Is HHgI linear or bent?

Let ρ be the departure of the H–Hg–I angle of HHgI from 180°, in radians, and model the bend as motion in a whole plane with radius ρ. In cm⁻¹,

H = −6.27∇² + V, V = 9328ρ² − 2026ρ⁴ + 464ρ⁶.

V was fitted to CCSD(T)/def2-TZVPP energies along a relaxed scan to ρ = 0.8 (rms error 0.6 cm⁻¹), and K = 6.27 comes from the mass-weighted length of that path's inner part; the rounded numbers define H. Its levels E(n, ℓ) have n radial nodes and angular momentum ℓ. Bound γ = 1 − 4[E(0,1) − E(0,0)]/[E(1,0) − E(0,0)], which is −1 for a harmonic linear molecule and +1 for a rigidly bent one. All claims are about this model, not about experiment.

Bounds, including derived ones, are rounded outwards (lower ones down, upper ones up). Slacks come from the printed numbers.

V is lowest at 180°, with harmonic quantum 2√(6.27·9328) = 483.7. Put t = ρ². The uncertainty relation in sector ℓ is ⟨−∇²⟩⟨t⟩ ≥ (ℓ + 1)², so a line under V(t) gives a bound. V exceeds its tangent at t = b by (−2026 + 928b + 464t)(t − b)², which is nonnegative only for b ≥ 2.18. For ℓ = 0, b = 2.1832 gives −0.05 + 2√(6.27·7116.4498), so E(0,0) ≥ 422. For ℓ = 1, b = 2.1832 gives −0.05 + 4√(6.27·7116.4498), so E(0,1) ≥ 844. For ℓ = 2, b = 2.1832 gives −0.05 + 6√(6.27·7116.4498), so E(0,2) ≥ 1267.

From above, the radial function ρ^p exp(−kt) has ⟨tʲ⟩ = (p + 1)…(p + j)/(2k)ʲ and kinetic energy 2Kk(1 + ℓ²/p), or 2Kk at ℓ = 0. For ℓ = 0, p = 0 and k = 19.1 give kinetic energy 239.51400 and ⟨V⟩ = 244.18848 − 2.77679 + 0.04994, so E(0,0) ≤ 480.9757. For ℓ = 1, p = 1 and k = 19 give kinetic energy 476.5200 and ⟨V⟩ = 490.9474 − 8.4183 + 0.2029, so E(0,1) ≤ 959.253. For ℓ = 2, p = 2 and k = 18.9 give kinetic energy 711.0180 and ⟨V⟩ = 740.3175 − 17.0152 + 0.5155, so E(0,2) ≤ 1434.836.

Barta's bound, the least local energy Hψ/ψ of a nodeless radial function, can follow the shape of V. The function exp(−8.921t)(1 + 0.201t)^(−51) has local energy

(480.834 + 199.398t + 8.50904t² − 54.2308t³ + 104.676t⁴ + 18.7461t⁵)/(1 + 0.201t)²,

which dips to 480.834 at t = 0 and 480.914 at t = 0.39. The table gives its minimum, checked by Sturm's theorem, and each bound's slack, which is its distance to the opposite bound in the last row of the final table, relative to the zero-point energy 481.0.

ℓ | Barta's function | bound | slack | slack of the tangent | slack from above
0 | exp(−8.921t)(1 + 0.201t)^(−51) | 480.83 | 0.029% | 12% | 0.00090%
1 | ρ exp(−13.31t)(1 + 0.416t)^(−14) | 958.86 | 0.079% | 24% | 0.0028%
2 | ρ² exp(−11.0267t)(1 + 0.259t)^(−31) | 1433.7 | 0.23% | 35% | 0.0053%

E(1,0) has a node, so Barta's bound does not reach it. Write V = −75.504 + 7150.88ρ² + (15.6 + 464ρ²)(ρ² − 2.2)², and replace the square of R = ρ² − 2.2 by RPR ≤ R², where P projects on N states of the oscillator in front (and likewise for ρR, with ρ times those states), as Bazley and Fox do. That lowers every level and leaves a finite matrix. With Ritz values from above, in N + 2 states:

N | E(0,0) | E(0,1) | E(0,2) | E(1,0) | γ | time
1 | [479.7, 481.0] | [956.1, 959.3] | [1429.3, 1434.9] | [1259, 1433] | [−1.47, −0.99] | 10 ms
2 | [480.960, 480.972] | [959.202, 959.240] | [1434.732, 1434.811] | [1426.9, 1432.2] | [−1.023, −1.010] | 10 ms
3 | [480.97126, 480.97140] | [959.23882, 959.23936] | [1434.8090, 1434.8104] | [1432.045, 1432.137] | [−1.01149, −1.01128] | 10 ms
4 | [480.97139, 480.97140] | [959.23934, 959.23936] | [1434.8103, 1434.8104] | [1432.1345, 1432.1363] | [−1.01130, −1.01129] | 20 ms
5 | [480.97139, 480.97140] | [959.23935, 959.23936] | [1434.8103, 1434.8104] | [1432.1362, 1432.1363] | [−1.01130, −1.01129] | 20 ms

So in this model HHgI is close to the linear limit. E(1,0) − E(0,2), which is zero for an oscillator, lies in [−2.6742, −2.6740].

Gaps and ratios use the printed bounds unless stated. Intermediate decimals and uncertified values are each rounded from full precision. The verdict uses the row N = 5.